Ground-state bootstrap of a Kerr oscillator with two-photon driving

A bosonic mode a has, with no cut-off on the number of quanta,
  H = a†²a² + 2a†a − 2(a†² + a²) − 0.1(a†³a + a†a³).
Bound its lowest eigenvalue E₀ on both sides.

Bounds, including derived ones, are rounded outwards (lower ones down, upper ones up). Widths and growth factors come from the printed numbers, and keep two significant digits.

Means are taken in a ground state, averaged over a → −a and complex conjugation, so they are real. The equation of motion is
  [a, H] = −0.3a†²a + 2a†a² − 0.1a³ − 4a† + 2a
For y(m, n) = ⟨a†ᵐaⁿ⟩, stationarity is the recursion
  −0.1(m − 3n) y(m + 2, n) + 2(m − n) y(m + 1, n + 1) − 0.1(3m − n) y(m, n + 2) + 0.1n(3n + 37) y(m + 1, n − 1) + (m − n)(m + n + 1) y(m, n) − 0.1m(3m + 37) y(m − 1, n + 1) + 0.1n(n − 1)(n + 18) y(m, n − 2) − 0.1m(m − 1)(m + 18) y(m − 2, n) = 0
Some of its first cases, as ⟨[O, H]⟩ = 0, are
  O = a²: −0.2⟨a⁴⟩ + 4⟨a†a³⟩ − 0.6⟨a†²a²⟩ + 6⟨a²⟩ − 8.6⟨a†a⟩ − 4 = 0
  O = a†a³: 4⟨a†²a⁴⟩ − 0.8⟨a†³a³⟩ + 4⟨a⁴⟩ + 10⟨a†a³⟩ − 13.8⟨a†²a²⟩ − 12.6⟨a†a⟩ = 0
  O = a⁴: −0.4⟨a⁶⟩ + 8⟨a†a⁵⟩ − 1.2⟨a†²a⁴⟩ + 20⟨a⁴⟩ − 19.6⟨a†a³⟩ − 26.4⟨a²⟩ = 0
  O = a†a⁵: −0.2⟨a†a⁷⟩ + 8⟨a†²a⁶⟩ − 1.4⟨a†³a⁵⟩ + 4⟨a⁶⟩ + 28⟨a†a⁵⟩ − 26⟨a†²a⁴⟩ − 46⟨a†a³⟩ = 0
No operator lowers the ground energy, so ⟨O†[H, O]⟩ ≥ 0:
  O = a: 0.4⟨a†a³⟩ − 2⟨a†²a²⟩ + 4⟨a²⟩ − 2⟨a†a⟩ ≥ 0
  O = a†: −0.4⟨a†a³⟩ + 2⟨a†²a²⟩ − 4.6⟨a²⟩ + 6⟨a†a⟩ + 2 ≥ 0
  O = a†a: 0.4⟨a†a³⟩ + 8⟨a²⟩ ≥ 0
  O = a²: 0.8⟨a†²a⁴⟩ − 4⟨a†³a³⟩ + 8.6⟨a†a³⟩ − 6⟨a†²a²⟩ + 4⟨a²⟩ ≥ 0
  O = a†²: −0.8⟨a†²a⁴⟩ + 4⟨a†³a³⟩ − 12.6⟨a†a³⟩ + 30⟨a†²a²⟩ − 24.8⟨a²⟩ + 48⟨a†a⟩ + 12 ≥ 0

For a short certificate, H equals −2 + Σ v†Gv, where the positive pivots of G's Gaussian elimination show that it is a sum of squares:
  v = (a², a†a, 1), G = [0.98907, −0.1, −1.1844; −0.1, 0.01093, 0.119235; −1.1844, 0.119235, 1.4414], pivots ≈ 0.99, 8.2×10⁻⁴, 0.023
    v†Gv = −0.1(a†³a + a†a³) + a†²a² − 1.1844(a†² + a²) + 0.2494a†a + 1.4414
  v = (a, a†), G = [1.192, −0.8156; −0.8156, 0.5586], pivots ≈ 1.2, 5.4×10⁻⁴
    v†Gv = −0.8156(a†² + a²) + 1.7506a†a + 0.5586
So E₀ ≥ −2.

By themselves, squares O†O with O above degree 2 add nothing, since their leading terms can't cancel. They count in the rows that impose both ⟨O†O⟩ ≥ 0 and ⟨O†[H, O]⟩ ≥ 0. The table has the least and greatest ⟨H⟩ that the constraints allow, for all O up to a degree, from exactly checked semidefinite duals. The width between them is relative to 0.552, the best upper bound's gain over the best coherent state, whose energy is about −1.25.

constraints | free moments | lower | upper | width | seconds
squares only | 5 | −1.975 | none | — | 0.02
both, degree 2 | 6 | −1.975 | −1.394 | 1.1 | 0.04
both, degree 3 | 8 | −1.80264 | −1.678 | 0.23 | 0.07
both, degree 4 | 10 | −1.802007777 | −1.8019988 | 1.6×10⁻⁵ | 0.08
both, degree 5 | 12 | −1.802007694 | −1.802007693 | 1.8×10⁻⁹ | 0.1

A trial state with 70 oscillator states gives E₀ ≤ −1.802007693. With constraints left out at degree 4, each bound's distance from the opposite end of the best interval, [−1.802007694, −1.802007693], grows by the factor in brackets:

restriction | lower | upper
O above degree 2 only annihilates | −1.975 (×2.1×10⁶) | −1.514 (×32000)
O above degree 2 has at most one creation operator | −1.8050 (×36000) | −1.666 (×15000)
⟨O†[H, O]⟩ ≥ 0 only to degree 3, stationarity kept | −1.802007780 (×1.0) | −1.8019988 (×1.0)
⟨O†O⟩ only to degree 3 | −1.802097 (×1100) | −1.713 (×10000)

With ⟨H⟩ at most the trial state's energy, the constraints bound other means, beside uncertified values.

mean of | certified at degree 4 | an optimum with squares only
a†a | [0.79660, 0.79661] | 0.88
a†²a² | [1.39838, 1.39839] | 1.67
a†² + a² | [2.26461, 2.26462] | 2.57

The best coherent state, rounded to a = 1.1, gives E₀ ≤ −1.248. On the Fock states |0⟩, |2⟩, |4⟩, |6⟩, |8⟩,
  H = [0, −2√2, 0, 0, 0; −2√2, 6, −4.4√3, 0, 0; 0, −4.4√3, 20, −2.4√30, 0; 0, 0, −2.4√30, 42, −5.2√14; 0, 0, 0, −5.2√14, 72],
and the vector (1, 0.64, 0.28, 0.1, 0.03) gives E₀ ≤ −1.7974. The ratio ⟨a†²a²⟩/⟨a†a⟩² is in [2.2036, 2.2037], so the quanta are bunched. The variance of i(a† − a) is in [0.3285, 0.3287], below the vacuum's 1.